Temple–Kato bounds from the top down for a linear rotor in an axial field

(a) A linear rotor has H = L² + V with V = −2 cos θ − (1/4) cos²θ + 4 cos³θ, in units of its rotational constant. E₀ < E₁ < … are its levels with L_z = 2. Starting from a crude lower bound on E₂, enclose E₁ and then E₀.
(b) As in (a), with V = −2 cos θ − cos²θ + 4 cos³θ.
(c) As in (a), with V = −2 cos θ − 4 cos²θ + 4 cos³θ.

Bounds are rounded outwards (lower ones down, upper ones up), and energy variances are rounded up. Gaps and percentages come from the rounded numbers as printed.

(a) Writing ψ = f(θ) sin²θ e^(2iϕ) turns H into −∇² + V on f, where ∇²f = f″ + 5f′ cot θ, with weight sin⁵θ, and V gains the constant 6. With c = cos θ ∈ [−1, 1] and the constant 6 included, V = 4c³ − c²/4 − 2c + 6.

Without V, level n is n(n + 5). Since
  V − 15/4 = 4c³ − c²/4 − 2c + 9/4 = (c + 1)[4(c − 17/32)² + 287/256] ≥ 0
min–max gives E₂ ≥ 14 + 15/4 = 71/4.

Write η for a state's mean energy and σ² for its variance. For χ = c, (H − 12)χ = 4c⁴ − c³/4 − 2c². Averaging over the normalized measure, ⟨cⁿ⁺²⟩/⟨cⁿ⟩ = (n + 1)/(n + 7) and odd moments vanish, so ⟨c²⟩ = 1/7, ⟨c⁴⟩ = 1/21, ⟨c⁶⟩ = 5/231 and ⟨c⁸⟩ = 5/429. Then
  ‖χ‖² = ⟨c²⟩ = 1/7
  (χ, (H − 12)χ) = ⟨4c⁵ − c⁴/4 − 2c³⟩ = −1/84
  ‖(H − 12)χ‖² = ⟨16c⁸ − 2c⁷ − 255c⁶/16 + c⁵ + 4c⁴⟩ = 80/429 − 425/1232 + 4/21 = 1537/48048
so η₁ = 12 + (−1/84)/(1/7) = 143/12 and σ₁² = (1537/48048)/(1/7) − (1/12)² = 1117/5148. As (H − E₁)(H − 71/4) ≥ 0, E₁ ≥ 143/12 − (1117/5148)/(71/4 − 143/12) > 11.8794.

Now E₁ ≥ 35/3 serves in Temple's inequality for the lowest level. For f = 1, (H − 6)f = 4c³ − c²/4 − 2c. With the same moments,
  (f, (H − 6)f) = ⟨4c³ − c²/4 − 2c⟩ = −1/28
  ‖(H − 6)f‖² = ⟨16c⁶ − 2c⁵ − 255c⁴/16 + c³ + 4c²⟩ = 80/231 − 85/112 + 4/7 = 587/3696
so η = 6 − 1/28 = 167/28 and σ² = 587/3696 − (1/28)² = 1019/6468. Thus E₀ ≥ 167/28 − (1019/6468)/(35/3 − 167/28) > 5.9366.

Since E₀ ≤ 167/28, also (H − 167/28)(H − E₁) ≥ 0, and χ gives Kato's E₁ ≤ 143/12 + (1117/5148)/(143/12 − 167/28) < 11.9532.

So 5.9366 ≤ E₀ ≤ 5.9643, a gap of 0.34% of the height above the bottom of the well (8.20). Numerically (uncertified) E₀ ≈ 5.94972. On the same scale the lower bound misses it by 0.16%, and the upper by 0.18%. The interval 11.8794 ≤ E₁ ≤ 11.9532, around the numerical 11.92139, is 1.2% of the numerical spacing. Note that η₁ ≈ 11.91667 lies below E₁, so it is no upper bound.

(b) With c = cos θ ∈ [−1, 1] and the constant 6 included, V = 4c³ − c² − 2c + 6.

Without V, level n is n(n + 5). Since
  V − 3 = 4c³ − c² − 2c + 3 = (c + 1)[4(c − 5/8)² + 23/16] ≥ 0
min–max gives E₂ ≥ 14 + 3 = 17.

For χ = c, (H − 12)χ = 4c⁴ − c³ − 2c². Averaging over the normalized measure, ⟨cⁿ⁺²⟩/⟨cⁿ⟩ = (n + 1)/(n + 7) and odd moments vanish, so ⟨c²⟩ = 1/7, ⟨c⁴⟩ = 1/21, ⟨c⁶⟩ = 5/231 and ⟨c⁸⟩ = 5/429. Then
  ‖χ‖² = ⟨c²⟩ = 1/7
  (χ, (H − 12)χ) = ⟨4c⁵ − c⁴ − 2c³⟩ = −1/21
  ‖(H − 12)χ‖² = ⟨16c⁸ − 8c⁷ − 15c⁶ + 4c⁵ + 4c⁴⟩ = 80/429 − 25/77 + 4/21 = 157/3003
so η₁ = 12 + (−1/21)/(1/7) = 35/3 and σ₁² = (157/3003)/(1/7) − (1/3)² = 328/1287. As (H − E₁)(H − 17) ≥ 0, E₁ ≥ 35/3 − (328/1287)/(17 − 35/3) = 3323/286 > 11.618.

Now E₁ ≥ 23/2 serves in Temple's inequality for the lowest level. For f = 1, (H − 6)f = 4c³ − c² − 2c. With the same moments,
  (f, (H − 6)f) = ⟨4c³ − c² − 2c⟩ = −1/7
  ‖(H − 6)f‖² = ⟨16c⁶ − 8c⁵ − 15c⁴ + 4c³ + 4c²⟩ = 80/231 − 5/7 + 4/7 = 47/231
so η = 6 − 1/7 = 41/7 and σ² = 47/231 − (1/7)² = 296/1617. Thus E₀ ≥ 41/7 − (296/1617)/(23/2 − 41/7) = 15185/2607 > 5.824.

Since E₀ ≤ 41/7, also (H − 41/7)(H − E₁) ≥ 0, and χ gives Kato's E₁ ≤ 35/3 + (328/1287)/(35/3 − 41/7) = 102151/8723 < 11.711.

So 5.824 ≤ E₀ ≤ 5.858, a gap of 0.38% of the height above the bottom of the well (8.84). Numerically (uncertified) E₀ ≈ 5.8406. On the same scale the lower bound misses it by 0.19%, and the upper by 0.20%. The interval 11.618 ≤ E₁ ≤ 11.711, around the numerical 11.6690, is 1.6% of the numerical spacing. Note that η₁ ≈ 11.6667 lies below E₁, so it is no upper bound.

(c) With c = cos θ ∈ [−1, 1] and the constant 6 included, V = 4c³ − 4c² − 2c + 6.

Without V, level n is n(n + 5). Since
  V = 4c³ − 4c² − 2c + 6 = (c + 1)[4(c − 1)² + 2] ≥ 0
min–max gives E₂ ≥ 14.

For χ = c, (H − 11)χ = 4c⁴ − 4c³ − 2c² + c. Averaging over the normalized measure, ⟨cⁿ⁺²⟩/⟨cⁿ⟩ = (n + 1)/(n + 7) and odd moments vanish, so ⟨c²⟩ = 1/7, ⟨c⁴⟩ = 1/21 and ⟨c⁸⟩ = 5/429. Then
  ‖χ‖² = ⟨c²⟩ = 1/7
  (χ, (H − 11)χ) = ⟨4c⁵ − 4c⁴ − 2c³ + c²⟩ = −4/21 + 1/7 = −1/21
  ‖(H − 11)χ‖² = ⟨16c⁸ − 32c⁷ + 24c⁵ − 4c⁴ − 4c³ + c²⟩ = 80/429 − 4/21 + 1/7 = 139/1001
so η₁ = 11 + (−1/21)/(1/7) = 32/3 and σ₁² = (139/1001)/(1/7) − (1/3)² = 1108/1287. As (H − E₁)(H − 14) ≥ 0, E₁ ≥ 32/3 − (1108/1287)/(14 − 32/3) = 7442/715 > 10.4083.

Now E₁ ≥ 31/3 serves in Temple's inequality for the lowest level. For f = 1 + c/4 + c²/4, (H − 5)f = c⁵ + 5c³/2 − 3c²/4 − c/4 + 1/2. With ⟨c⁶⟩ = 5/231 and ⟨c¹⁰⟩ = 1/143 as well,
  ‖f‖² = ⟨c⁴/16 + c³/8 + 9c²/16 + c/2 + 1⟩ = 1/336 + 9/112 + 1 = 13/12
  (f, (H − 5)f) = ⟨c⁷/4 + c⁶/4 + 13c⁵/8 + 7c⁴/16 + 9c³/4 − 11c²/16 − c/8 + 1/2⟩ = 5/924 + 1/48 − 11/112 + 1/2 = 113/264
  ‖(H − 5)f‖² = ⟨c¹⁰ + 5c⁸ − 3c⁷/2 + 23c⁶/4 − 11c⁵/4 − 11c⁴/16 + 23c³/8 − 11c²/16 − c/4 + 1/4⟩ = 1/143 + 25/429 + 115/924 − 11/336 − 11/112 + 1/4 = 3709/12012
so η = 5 + (113/264)/(13/12) = 1543/286 and σ² = (3709/12012)/(13/12) − (113/286)² < 0.129. Thus E₀ ≥ 1543/286 − 0.129/(31/3 − 1543/286) > 5.3689.

Since E₀ ≤ 1543/286, also (H − 1543/286)(H − E₁) ≥ 0, and χ gives Kato's E₁ ≤ 32/3 + (1108/1287)/(32/3 − 1543/286) = 48984/4523 < 10.8300.

So 5.3689 ≤ E₀ ≤ 5.3952, a gap of 0.23% of the height above the bottom of the well (11.4). Numerically (uncertified) E₀ ≈ 5.38003. On the same scale the lower bound misses it by 0.098%, and the upper by 0.13%. The interval 10.4083 ≤ E₁ ≤ 10.8300, around the numerical 10.63327, is 8.0% of the numerical spacing.